Randomly cut springs in a harmonic stacked kagome lattice: the zero-point energy

Atoms of mass 1 on the infinite stacked kagome lattice (kagome layers directly above one another) have one displacement x each. A site has 4 in-plane bonds and 2 interlayer bonds. A bond costs ½K(x_i − x_j)², with K = 2 (in-plane) and 1 (interlayer). Independently, with probability 1/4, each in-plane bond is removed.
Bound the quantum ground-state energy per atom, e, with ħ = 1.

Bounds and ranges, including those in percent, are rounded outwards (lower ends down, upper ends up). Gaps and other percentages come from the printed bounds.

Let ξ = 1 or 0 be the factor on an in-plane bond's stiffness, so that ξ_k = ⟨ξᵏ⟩ = 3/4 for every k ≥ 1. With D the force-constant matrix in mass-weighted coordinates, e = ½ tr √D per atom. This is 1.53409 to 1.53415 if every ξ = 1, and 0.63578 to 0.63708 if every ξ = 0. It is jointly concave in the ξ's and, as a trace norm, jointly convex in their square roots. By Jensen's inequality, the uniform crystal with ξ = 3/4 gives e ≤ 1.375, and that with ξ = 9/16 = ⟨√ξ⟩² gives e ≥ 1.240. Raising one ξ lowers D^(−1/2), and with it the slope of e in any other, so e is also concave in the probability. Two pure domains thus give e ≥ 3/4 × 1.53409 + 1/4 × 0.63578 ≥ 1.309.

At most μ₀ = 1 mode per atom can have ω > 0. The moments μ_k = tr Dᵏ per atom are sums over closed walks on the springs. Staying on one has the weight K(1/m_i + 1/m_j), and stepping to another at the same atom ±K/m. Using one in-plane bond j times brings a factor ξ_j:
μ₁ = 2 + 8ξ₁ = 8
μ₂ = 6 + 32ξ₁ + 32ξ₂ + 48ξ₁² = 81
μ₃ = 20 + 144ξ₁ + 192ξ₂ + 288ξ₁² + 128ξ₃ + 576ξ₁ξ₂ + 160ξ₁³ = 1843/2
μ₄ = 70 + 640ξ₁ + 1024ξ₂ + 1856ξ₁² + 1024ξ₃ + 4608ξ₁ξ₂ + 1280ξ₁³ + 512ξ₄ + 3072ξ₁ξ₃ + 1728ξ₂² + 4480ξ₁²ξ₂ − 128ξ₁⁴ = 22391/2

Now 2e sums ω over the modes, and μ_k sums ω²ᵏ. By Hölder's inequality, e ≤ ½√(μ₀μ₁) ≤ 1.4143 and e ≥ ½√(μ₁³/μ₂) ≥ 1.2570. Polynomials that are nonnegative for ω ≥ 0 and have no odd power beyond ω, summed over the modes, do better:
(ω − 2)²(ω − 4)²(ω² + 12ω + 44) = ω⁶ − 48ω⁴ + 1200ω² − 3456ω + 2816 ≥ 0, so 6912e ≤ 2816μ₀ + 1200μ₁ − 48μ₂ + μ₃, or e ≤ 1.3672.
ω(ω − 3)⁴(ω³ + 12ω² + 52.2ω + 86.4) = ω⁸ − 37.8ω⁶ + 567ω⁴ − 5103ω² + 6998.4ω ≥ 0, so 13996.8e ≥ 5103μ₁ − 567μ₂ + 37.8μ₃ − μ₄, or e ≥ 1.3241.

Such polynomials with n double roots need the moments up to μ_2n, and the best roots are Gauss nodes. The moments are exact, from an expansion in the fluctuations of ξ with the listed number of terms.
n | μ_2n/μ_(2n−1) | terms | e ≥ | e ≤ | gap/upper bound | seconds from n − 1 to n
2 | 12.1 | 139 | 1.3345 | 1.3631 | 2.1% | 0.002
3 | 13.0 | 1171 | 1.3492 | 1.3580 | 0.65% | 0.005
4 | 13.5 | 9488 | 1.3533 | 1.3568 | 0.26% | 0.03
5 | 13.8 | 75366 | 1.35479 | 1.35642 | 0.12% | 0.3
6 | 14.1 | 592068 | 1.35539 | 1.35628 | 0.066% | 3
In all, 1.35539 ≤ e ≤ 1.35628.

The random mixture lies 3.47% to 3.58% above two pure domains. At other probabilities, with n = 5:
probability | μ₁ | μ₂ | e ≥ | e ≤ | excess over domains
0.1 | 9.2 | 102.48 | 1.46431 | 1.46558 | 1.3% to 1.5%
0.5 | 6 | 50 | 1.15217 | 1.15512 | 6.1% to 6.5%
0.75 | 4 | 25 | 0.9158 | 0.9224 | 6.3% to 7.3%
0.9 | 2.8 | 12.88 | 0.7510 | 0.7620 | 3.3% to 5.1%